Young-diagram inequalities for the SU(3) trimerized chain

For each n ∈ ℤ, the sites aₙ, bₙ and cₙ have three states (colours), P swaps two sites, and

H = Σₙ [P(aₙ, bₙ) + P(bₙ, cₙ) − P(cₙ, aₙ₊₁)].

Bound the ground-state energy per cell, e, in exact rationals.

Bounds and percentage ranges are rounded outwards (lower ends down, upper ends up), but values after ≈ are rounded to the nearest. The gap and percentages come from the printed bounds.

Averaged over n, let x = ⟨P(aₙ, bₙ) + P(bₙ, cₙ)⟩/2 and y = ⟨P(cₙ, aₙ₊₁)⟩, so that e = 2x − y. A block here is two groups of sites, with one coupling inside each and one between them. The sum P(A) of all swaps in a group equals Σ(column − row) over the boxes of its Young diagram, which has at most three rows and is written by row lengths. The swaps across are P(A; B) = P(A ∪ B) − P(A) − P(B), and α⊗β → γ gives the diagrams of A, B and A ∪ B. A block's lowest level, averaged over its images under the lattice's symmetries, is a linear inequality on the means, and a linear program combines these.

Single bonds give x ≥ −1 and y ≤ 1, so e ≥ −2 − 1 = −3. Such blocks of three, four, five or six gain nothing in x and y alone.

All two-group blocks of up to six among seven consecutive sites (ordered a₁, b₁, c₁, a₂, …), with 12 unknowns, stay at −3.

From above, take products of antisymmetrized blocks. A swap is −1 inside one, and between blocks its mean is the chance of equal colours. Periods of 1, 2, 3 and 4 cells were searched.
- Single sites, repeated every cell: give colour 1 to a₁, c₁ and colour 2 to b₁. Then x = 0 and y = 1, so e ≤ −1.
- Pairs, repeated every two cells: antisymmetrize b₁c₁ in colours {1, 2} and a₂b₂ in colours {1, 2}; give colour 3 to a₁, c₂. Then x = (2×0 − 2×1)/4 = −1/2 and y = (1/2 + 1)/2 = 3/4, so e ≤ −7/4 = −1.75.
- Up to three sites, repeated every cell: antisymmetrize a₁b₁c₁ in a singlet. Then x = −1 and y = 1/3, so e ≤ −7/3 ≈ −2.3333.

Numerically, weighted clusters of 9 sites certify e ≥ −2.5825 (0.6 s for the best cluster tried), and a matrix-product state of bond dimension 32 certifies e ≤ −2.5793 (2 s). The gap between the rational bounds −3 and −7/3 is 0.667, about 23% of the best upper bound's depth below the infinite-temperature energy of 1/3. By the numerical bounds, the rational lower bound's own error is 62 to 64% of that gap.

The matrix-product state has x = −0.917 and y = 0.746 (uncertified). Its excess over −3 is the sum of each inequality's slack times its multiplier:

inequality | slack | multiplier | product
x ≥ −1 | 0.083 | 2 | 0.166
y ≤ 1 | 0.254 | 1 | 0.254

These products, from the rounded means, add up to 0.420.